The 3pσ level of NaLi¹³⁺ at R = 3 bohr

An electron in ℝ³ has H = −½Δ − 11/r_A − 3/r_B in atomic units, with A and B fixed 3 apart. In ξ = (r_A+r_B)/3 and η = (r_B−r_A)/3, 3pσ has axial angular momentum m = 0, one node in ξ and one node in η. We enclose the 3pσ eigenvalue E.

Bounds are rounded outwards (lower ones down, upper ones up). Gaps and percentages come from the printed numbers, unless stated otherwise.

At R = 0 the level is the 3p state of charge 14, at −98/9. 2sσ and 3pσ never cross, so at large R they end at −121/8 (n = 2 on A) and −121/18 (n = 3 on A), 3pσ with parabolic numbers n₁ = 1, n₂ = 1. The multipole series −121/18 − 3/R + 108/(121R³) estimates −7.6892, without proof.

With E = −(2/9)p², 2r_Ar_B(H−E) splits into
X = −∂(ξ²−1)∂ + p²(ξ²−1) − 42ξ on ξ > 1 and Y = −∂(1−η²)∂ + p²(1−η²) − 24η on |η| < 1.
Let α be X's second eigenvalue, and β Y's second. Both grow with p, and they cancel at the p of 3pσ. So any p and λ with α ≥ λ ≥ −β prove E ≥ −(2/9)p², and the reverse inequalities prove the reverse.

For a lower bound take p = 5.92 and λ = −12.3, and put ν = 42/2p = 525/148 and x = 11.84(ξ−1). Expand in Laguerre functions, f = e^(−x/2) Σ cₖLₖ(x). X is the diagonal 23.68(k+1/2) − ν(ν−1) − 42, plus D†D with D = x d/dx + x/2 − 377/148. D†D is a sum of squares that link neighbouring k. Dropping the squares that reach k ≥ 3 can only lower X + 12.3. It leaves a diagonal tail ≥ 44.1 and this form, exact in the proof and rounded here:
−26.90c₀² − 3.216c₁² + 20.46c₂² + (2.547c₀ + c₁)² + (1.547c₁ + 2c₂)².
Gaussian elimination, here and below on the exact form, gives the pivots −20.4 (c₀), 0.496 (c₁), 5.16 (c₂). Each negative one counts an eigenvalue under λ, and with one negative pivot, α ≥ −12.3.

On series Σ (2l+1)uₗPₗ(η) of Legendre polynomials, Y − 12.3 has the form Σ [(2l+1)(l²+l−36.3)uₗ² + 24(l+1)(uₗ−uₗ₊₁)² + 35.0464(l+1)(l+2)(uₗ−uₗ₊₂)²/(2l+3)]. Dropping the squares that reach l ≥ 9 leaves a tail ≥ 53.7 and this symmetric 9×9 band matrix:
l | diagonal | to l+1 | to l+2 | pivot
0 | 11.06 | −24 | −23.36 | 11.1
1 | 11.16 | −48 | −42.06 | −40.9
2 | 51.94 | −72 | −60.08 | 241
3 | 117.8 | −96 | −77.88 | 157
4 | 225.0 | −120 | −95.58 | 160
5 | 385.8 | −144 | −113.2 | 180
6 | 612.5 | −168 | −130.8 | 230
7 | 768.7 | −192 | – | 250
8 | 929.7 | – | – | 295
With one negative pivot, β ≥ 12.3 and E ≥ −(2/9)(5.92)² ≥ −7.79.

For an upper bound keep every square, but set the coefficients with k ≥ 3 or l ≥ 9 to zero, which can only raise α and β. At p = 5.87, λ = −12.5 and ν = 2100/587, X + 12.5 gives
−26.98c₀² − 3.501c₁² + 19.98c₂² + (2.578c₀ + c₁)² + (1.578c₁ + 2c₂)² + (0.5775c₂)²,
with pivots −20.3 (c₀), 0.314 (c₁), −7.38 (c₂), so α < −12.5. Y − 12.5 gives Σ [(2l+1)(l²+l−36.5)uₗ² + 24(l+1)(uₗ−uₗ₊₁)² + 34.4569(l+1)(l+2)(uₗ−uₗ₊₂)²/(2l+3)]:
l | diagonal | to l+1 | to l+2 | pivot
0 | 10.47 | −24 | −22.97 | 10.5
1 | 9.848 | −48 | −41.35 | −45.2
2 | 49.54 | −72 | −59.07 | 223
3 | 114.4 | −96 | −76.57 | 150
4 | 220.5 | −120 | −93.97 | 150
5 | 380.4 | −144 | −111.3 | 158
6 | 606.1 | −168 | −128.6 | 158
7 | 909.8 | −192 | – | 86.0
8 | 1303 | – | – | −1386
With 2 negative pivots, β < 12.5 and E < −7.65.

Keeping N Laguerre and L Legendre terms, and tuning p, gives these bounds on E. The spreads are the distances between the two bounds on α, and on β, at the true p.
N | L | α spread | β spread | lower | upper | gap/(−E) | time
0 | 0 | – | – | −26.7 | none | – | 6 ms
3 | 3 | 0.005 | 44 | −19.2 | −4.9 | 186% | 8 ms
3 | 5 | 0.005 | 13 | −10.1 | −6.7 | 44% | 8 ms
3 | 7 | 0.005 | 4 | −8.39 | −7.55 | 11% | 7 ms
3 | 9 | 0.005 | 0.2 | −7.739 | −7.690 | 0.64% | 9 ms
3 | 11 | 0.005 | 0.004 | −7.6981 | −7.6961 | 0.026% | 7 ms
4 | 13 | 3×10⁻⁶ | 3×10⁻⁵ | −7.6964582 | −7.6964509 | 9.5×10⁻⁵% | 7 ms
4 | 15 | 3×10⁻⁶ | 1×10⁻⁷ | −7.69645203 | −7.69645136 | 8.7×10⁻⁶% | 8 ms
The first row, with no squares, solves 6p + 21/p − 441/p² = 64. With long cuts but one whole group of squares omitted, the bound is −16.7 without 24(1−η) (117% too low), −15.1 without p²(1−η²) (96% too low) and −8.32 without D†D (8.1% too low). The estimate −7.6892 was 0.094% too high.

Uncertified, the eigenfunctions of X and Y for 3pσ have ⟨ξ⟩ = 1.277, ⟨ξ²⟩ = 1.678, ⟨η⟩ = 0.739 and ⟨η²⟩ = 0.581. So ⟨1/r_A⟩ = (2/3)(1.277 + 0.739)/(1.678 − 0.581) = 1.23, ⟨1/r_B⟩ = (2/3)(1.277 − 0.739)/(1.678 − 0.581) = 0.327. Their unrounded values give ⟨−½Δ⟩ = 6.77 and, by the virial theorem, dE/dR = 0.31.

Changing the number of ξ nodes from 1, cuts that reach a gap of 0.01% before rounding give:
level | ξ, η nodes | p | N | L | E
2pσ | 0, 1 | 8.5 | 2 | 14 | [−16.223, −16.222]
3pσ | 1, 1 | 5.9 | 4 | 12 | [−7.6966, −7.6964]
4pσ | 2, 1 | 4.5 | 5 | 10 | [−4.5880, −4.5875]
5pσ | 3, 1 | 3.7 | 6 | 10 | [−3.0720, −3.0718]
6pσ | 4, 1 | 3.2 | 7 | 9 | [−2.2081, −2.2079]
Written as −196/(2(n−δ)²), their midpoints have the quantum defects δ ≈ −0.458, −0.568, −0.622, −0.648 and −0.662.